Weighted clusters for the spin-1/2 XY model in a field on the J₁–J₂–J₃ square lattice, J = (1, 0.2, 0.3), Δ = 0, h = 0.4

Spins 1/2 sit on the infinite J₁–J₂–J₃ square lattice. Its 2D cell has one site (A), and A(1,0) is A shifted by (1,0) cells. Each cell's six bonds form three symmetry classes:
class 1, J₁ = 1: A–A(1,0), A–A(0,1) (first neighbours, making a connected net)
class 2, J₂ = 0.2: A–A(1,1), A–A(1,−1) (second neighbours, making separate nets)
class 3, J₃ = 0.3: A–A(2,0), A–A(0,2) (third neighbours, making separate nets)
H = Σ J (SˣᵢSˣⱼ + SʸᵢSʸⱼ + Δ SᶻᵢSᶻⱼ) − h Σ Sᶻᵢ counts each bond once, with Δ = 0, h = 0.4 and ħ = 1. Bound the ground-state energy per site, e.

Bounds are rounded outwards (lower ones down, upper ones up), and a tiny safety margin can shift even round values. Gaps and percentages come from the printed numbers.

Let t₁, t₂, t₃ be the means of ⟨SˣSˣ + SʸSʸ⟩ over each class, z₁, z₂, z₃ those of ⟨SᶻSᶻ⟩ over each class and m that of ⟨Sᶻ⟩ over the sites. Then e = 2t₁ + 0.4 t₂ + 0.6 t₃ − 0.4 m. Let each bond take the field (1/15)|J| from each end. One bond splits by its total Sᶻ, with levels −0.5, 0.5, −1/15, 1/15 in class 1; −0.1, 0.1, −1/75, 1/75 in class 2; −0.15, 0.15, −0.02, 0.02 in class 3. Term by term, e ≥ −2 × 0.5 − 2 × 0.1 − 2 × 0.15 = −1.5000.

Any state bounds e from above. These repeat a unit along the given cell vectors, perhaps with commuting or disjoint gates on top, so that interval arithmetic can evaluate them on the infinite lattice.
optimized unit | repeated by | e ≤
eleven unentangled spins | (5,−6) (1,1) | −0.3385
eleven spins with 66 commuting gates exp(−iθSᶻSᶻ), one a bond, in local axes | (5,−6) (1,1) | −0.3625
one 16-site cluster | (4,0) (1,4) | −0.3608
one 16-site cluster joined by four 4-site gates | (4,0) (1,4) | −0.3703

For Anderson's cluster bound, spread one cell's total couplings, 2 for t₁, 0.4 for t₂, 0.6 for t₃, 0 for z₁, 0 for z₂, 0 for z₃ and −0.4 for m, over the matching terms in a cluster, to make an operator W. Averaged over its symmetry copies, ⟨W⟩ = e in the ground state, so e ≥ λ for its lowest eigenvalue λ. The weights can be tuned, and other terms added with weights that cancel over equivalent places, since neither changes that average. These are six of 50 clusters tried with tuned weights, each the best trade-off of bound and simplicity in its size range, except V, picked as a weaker contrast:
I, a 5-site simplex with one of its 20 neighbours: A, A(1,0), A(−1,0), A(0,1), A(0,−1), A(−2,0)
II, a square with four of its 24 neighbours: A, A(1,0), A(1,2), A(0,2), A(0,1), A(1,1), A(−1,1), A(2,1)
III, a tetrahedron with six of its 20 neighbours: A, A(1,0), A(0,−1), A(1,−1), A(−1,−1), A(0,−2), A(−1,0), A(1,−2), A(0,1), A(2,−1)
IV, a tetrahedron with eight of its 20 neighbours: A, A(1,0), A(0,−1), A(1,−1), A(−1,0), A(0,1), A(2,0), A(1,1), A(−1,−1), A(0,−2), A(2,−1), A(1,−2)
V, a tetrahedron with eight of its 21 neighbours: A, A(2,0), A(1,1), A(1,−1), A(0,1), A(0,−1), A(2,1), A(2,−1), A(−1,0), A(3,0), A(1,2), A(1,−2)
VI, a class-2 bond with twelve of its 16 neighbours: A, A(1,1), A(1,0), A(0,1), A(−1,−1), A(2,2), A(−1,0), A(0,−1), A(2,1), A(1,2), A(2,0), A(1,−1), A(−1,1), A(0,2)

The table has certified lower bounds on e, with the number of free weights in brackets. The gap is from a row's best bound to the best trial state's energy, relative to that energy's magnitude, 0.3703.
cluster | sites | bonds by class | equal weights | tuned weights | added pair terms | added three-site terms | gap | seconds
I | 6 | 5+4+3 | −0.5699 | −0.4352 (16) | none free | −0.4309 (40) | 16% | 0.3
II | 8 | 9+8+4 | −0.5066 | −0.4183 (12) | −0.4182 (14) | −0.4094 (47) | 11% | 0.8
III | 10 | 12+11+6 | −0.4939 | −0.4117 (31) | −0.4109 (41) | −0.4009 (224) | 8.3% | 15
IV | 12 | 16+14+8 | −0.4863 | −0.4034 (9) | −0.4030 (11) | −0.3961 (61) | 7.0% | 11
V | 12 | 12+12+6 | −0.5570 | −0.4612 (8) | −0.4602 (12) | −0.4481 (54) | 21% | 8
VI | 14 | 20+16+12 | −0.4524 | −0.4012 (28) | −0.3997 (44) | not run | 7.9% | 20
On IV, tuned weights close 71% of the gap from −0.4863, added pair terms 0.34% and added three-site terms 5.9%. The 10 sites of III beat the 12 of V by 0.0472.

Number the sites of I from 1 to 6. Each row's terms share its weight evenly.
for | terms | equal weight | mean in a ground state of that W | tuned weight
t₁ | 1–2 | 0.4 | −0.292 | 0.3929
t₁ | 1–3 | 0.4 | 0.068 | 0.5198
t₁ | 1–4, 1–5 | 0.8 | −0.280 | 0.9591
t₁ | 3–6 | 0.4 | −0.466 | 0.1282
t₂ | 2–4, 2–5 | 0.2 | 0.145 | 0.2164
t₂ | 3–4, 3–5 | 0.2 | −0.077 | 0.1836
t₃ | 1–6 | 0.2 | −0.074 | 0.1736
t₃ | 2–3 | 0.2 | −0.149 | 0.1778
t₃ | 4–5 | 0.2 | 0.136 | 0.2486
z₁ | 1–2 | 0 | −0.118 | 0.0516
z₁ | 1–3 | 0 | 0.012 | 0.0069
z₁ | 1–4, 1–5 | 0 | −0.112 | −0.0552
z₁ | 3–6 | 0 | −0.217 | −0.0033
z₂ | 2–4, 2–5 | 0 | 0.097 | −0.0041
z₂ | 3–4, 3–5 | 0 | 0.004 | 0.0041
z₃ | 1–6 | 0 | −0.009 | 0.0528
z₃ | 2–3 | 0 | −0.026 | −0.0065
z₃ | 4–5 | 0 | 0.114 | −0.0463
m | 1 | −1/15 | −0.088 | −0.2641
m | 2 | −1/15 | 0.303 | −0.0374
m | 3 | −1/15 | 0.027 | −0.0437
m | 4, 5 | −2/15 | 0.359 | −0.0388
m | 6 | −1/15 | 0.039 | −0.016
Equal weights let t₁ be −0.466 on 3–6 but 0.068 on the equivalent 1–3. Tuning gives these two terms the weights 0.13 and 0.52, and both means become −0.196 in a mixture of the tuned W's lowest states. For total Sᶻ = 0, 1, 2, 3, W's lowest levels are −0.4352, −0.4351, −0.4352, −0.2000, and no other sector goes below the least of them. With these rounded weights, interval Cholesky factorization proves W ≥ −0.4352, so e ≥ −0.4352.

The best lower bound is the table's entry for IV with added three-site terms, whose certificate isn't printed. So −0.3961 ≤ e ≤ −0.3703, which is 0.0318 to 0.0576 below the unentangled state's −0.3385. Diagonalizing 16 sites with periods (3,2) (2,−4) gives an uncertified −0.3802.
uncertified mean | optimum of cluster IV | best trial state | difference × coefficient in e
t₁ | −0.1963 | −0.2150 | −0.0374
t₂ | 0.0827 | 0.1305 | 0.0191
t₃ | −0.0028 | 0.0826 | 0.0512
z₁ | −0.0568 | −0.0445 | 0.0000
z₂ | 0.0183 | 0.0160 | 0.0000
z₃ | 0.0037 | 0.0139 | 0.0000
m | 0.0871 | 0.1053 | −0.0073
The last column adds up to 0.0256, which differs from cluster IV's gap of 0.0258 owing to rounding.

Retuning cluster IV, without added terms, at other values of h gives these bounds, beside some of its uncertified means:
h | e ≥ | m
0 | −0.3873 | 0.00
0.2 | −0.3916 | 0.04
0.6 | −0.4275 | 0.17
0.8 | −0.4712 | 0.27
1.2 | −0.6036 | 0.36
Used as a trial state at another h, the original ground state has energy e + (−m)(h − 0.4), which can't be below that row's bound. Since e ≤ −0.3703, h = 0.8 gives m ≤ (−0.4712 + 0.3703)/(−0.4) ≤ 0.253 and h = 0 gives m ≥ (−0.3873 + 0.3703)/0.4 ≥ −0.043.